Hydrogen in a spherical cavity with a metal wall: local-energy bounds

In atomic units, H = −½∇² − 1/r + 0.1 − 5/(100 − r²) acts in the 3D continuum region r < 10, with ψ = 0 at r = 10. The last two terms are the potentials of the charge that the nucleus and the electron induce on the grounded wall. Bound E, the lowest level with ℓ = 1, from both sides. Levels are counted within that sector.

Bounds are rounded outwards (lower ones down, upper ones up). Gaps come from the printed numbers.

Put r = 10x and write the radial function as r f(x). On 0 < x < 1,
  Hf = [−(x − x³)f″ − (4 − 4x²)f′ − (20 − 10x − 20x² + 20x³)f]/(200x − 200x³).
The boundary condition is f(1) = 0. If f > 0 inside, E lies between the extremes of the local energy e = Hf/f (Barta). For e to stay finite, f needs f′(0) = −5f(0) (the cusp) and f″(1) = f′(1).

For f = a₀ + a₁x + a₂x² + a₃x³ that means 5a₀ + a₁ = 0, a₀ + a₁ + a₂ + a₃ = 0 and a₁ − 3a₃ = 0, so f = 3 − 15x + 17x² − 5x³ = (1 − x)(3 − 12x + 5x²). It has a zero between 0 and 1/2, since f(1/2) = −7/8, and gives no bound.

Degree 8 allows:
  f = (1 − x)(18 − 72x + 157x² − 224x³ + 221x⁴ − 145x⁵ + 57x⁶ − 10x⁷) = 18 − 90x + 229x² − 381x³ + 445x⁴ − 366x⁵ + 202x⁶ − 67x⁷ + 10x⁸,
  f′ = −90 + 458x − 1143x² + 1780x³ − 1830x⁴ + 1212x⁵ − 469x⁶ + 80x⁷,
  f″ = 458 − 2286x + 5340x² − 7320x³ + 6060x⁴ − 2814x⁵ + 560x⁶,
  (200x − 200x³)·Hf = −310x + 1378x² − 2420x³ + 1452x⁴ + 1122x⁵ − 1130x⁶ − 2832x⁷ + 5800x⁸ − 4400x⁹ + 1540x¹⁰ − 200x¹¹,
  e = (−155 + 379x − 297x² − 247x³ + 364x⁴ + 410x⁵ − 960x⁶ + 570x⁷ − 100x⁸)/(1800 − 5400x + 8500x² − 6700x³ − 300x⁴ + 7600x⁵ − 8800x⁶ + 4700x⁷ − 1000x⁸).
Expand both polynomials in x^j(1 − x)^(8 − j):
j | numerator | denominator | ratio
0 | −155 | 1800 | −0.08611
1 | −861 | 9000 | −0.09567
2 | −1984 | 21100 | −0.09403
3 | −2750 | 31700 | −0.08675
4 | −2911 | 30700 | −0.09482
5 | −1959 | 21200 | −0.09241
6 | −852 | 9700 | −0.08784
7 | −268 | 2800 | −0.09571
8 | −36 | 400 | −0.09000
The denominators are positive, so f has no other zero and e is a weighted mean of the ratios. Rows 7 and 0, rounded outwards, prove −0.09572 ≤ E ≤ −0.08611. Subdivision sharpens that to −0.09209 ≤ E ≤ −0.08611, with e least near x = 0.30.

The next level in the sector is Δ ≈ 0.137 higher. Polynomials fitted to flatten e about a numerical solution's energy, checked exactly, give:
degree | lower | upper | gap/Δ | seconds
5 | −0.135 | −0.036 | 0.72 | 0.008
7 | −0.0948 | −0.0886 | 0.045 | 0.01
9 | −0.09184 | −0.09170 | 0.0010 | 0.01
11 | −0.09177521 | −0.09177466 | 4.0e-6 | 0.02
14 | −0.091774945 | −0.091774927 | 1.3e-7 | 0.03

At E ≈ −0.09177 the eigenfunction's series begins 1 − 5x + 12.8x² − 22.1x³ + 28.5x⁴ − 28.7x⁵, and f/18 begins 1 − 5x + 12.7x² − 21.2x³ + 24.7x⁴ − 20.3x⁵. The printed f of degree 8 has ⟨r⟩ ≈ 4.954, against 4.954 for the eigenfunction (both uncertified). Its bounds are 0.044 Δ apart, while its mean energy is only 4.9e-7 Δ above E (from unrounded values).

The sector's lowest level of H + g/r is concave in g, with slope ⟨1/r⟩. Local-energy bounds put it above −0.089355 at g = 0.01, above −0.094214 at g = −0.01 and below −0.091774 at g = 0. The two chords give 0.2419 ≤ ⟨1/r⟩ ≤ 0.2440.